Is there a gap in a qutrit chain with the moves 01 ↔ 10, 02 ↔ 20 and 12 ↔ 22?

Each site of an infinite chain has the states |0⟩, |1⟩, |2⟩, and H = Σhᵢ, where hᵢ acts on 2 consecutive sites as 2P₁ + P₂ + 3P₃ + 2P₄, with orthogonal projectors on
P₁: |01⟩ − 2|10⟩
P₂: |02⟩ − |20⟩
P₃: |12⟩ − |22⟩
P₄: |21⟩
Bound Δ, the infimum of the positive spectrum over all finite defects and domain walls between zero-energy states.

Lower bounds on the levels εₘ are rounded down.

The moves conserve the count N(1) + N(2). Up to period 3, the repeating patterns on which no term acts are 0 and 1.

On 3 sites, h₁+h₂ splits the strings on which it acts into connected classes:
001 010 100 (and 1 more with this spectrum): [[2,−4,0], [−4,10,−4], [0,−4,8]]/5, eigenvalues 0, 6/5, 14/5
002 020 200: [[1,−1,0], [−1,2,−1], [0,−1,1]]/2, eigenvalues 0, 1/2, 3/2
012 022 102 120 202 220: [[19,−15,−8,0,0,0], [−15,20,0,0,−5,0], [−8,0,21,−5,0,0], [0,0,−5,20,0,−15], [0,−5,0,0,10,−5], [0,0,0,−15,−5,20]]/10, characteristic polynomial 80x⁶ − 880x⁵ + 3528x⁴ − 6240x³ + 4677x² − 1161x + 9, eigenvalues 0.00801, 0.466, 1.04, 2.18, …
021 201 210: [[25,−5,0], [−5,9,−8], [0,−8,36]]/10, characteristic polynomial 5x³ − 35x² + 68x − 28, eigenvalues 0.561, 2.61, 3.83
112 122 212 222: [[3,−3,0,0], [−3,6,0,−3], [0,0,7,−3], [0,−3,−3,6]]/2, characteristic polynomial 4x⁴ − 44x³ + 150x² − 162x + 27, eigenvalues 0.202, 1.65, 3.74, 5.41
121 221: [[7,−3], [−3,7]]/2, eigenvalues 2, 5
211: 2

Lower bounds. Let εₘ be the least nonzero level of m consecutive terms with open ends. Terms more than 1 apart commute, so their products are ≥ 0, and ‖h‖ ≤ 3. Squaring the block and adding its translates, as Knabe did, then gives Δ ≥ (mεₘ − 3)/(m − 1), which no length below makes positive. A semidefinite program also looks for a γ for which H² − γH splits into positive m-term pieces and positive distant products, so Δ ≥ γ.
m | largest matrix | εₘ ≥ | in the class of | unknowns in the program | γ | seconds
2 | 6 | 0.00800 | 012 | 4 | fails (≈ −1.7) | 0.02
3 | 16 | 0.0110 | 0012 | 50 | fails (≈ −0.12) | 0.05
4 | 40 | 0.0122 | 00012 | 364 | fails (≈ −0.032) | 0.2
5 | 120 | 0.0125 | 000012 | – | not run | 0.04
6 | 336 | 0.0125 | 0000012 | – | not run | 0.2

Upper bounds. H maps a finite defect in such patterns only to other shapes and positions of it, and any positive level among these is at least Δ (z is the Bloch phase per step, tried at ±1). A search of hundreds of defects for low levels gave these examples:
- …000 1 000… only hops, in steps of 1. On it 5H = 10 − 4z − 4z⁻¹. At z = 1 this is 2/5.
- …000 2 000… only hops, in steps of 1. On it 2H = 2 − z − z⁻¹. Its rank is 0 at z = 1 but 1 at z = −1. So a band rises continuously from zero, as about 0.50 times the squared change in wave number.

Hence Δ = 0, and no block of any length could give a positive bound.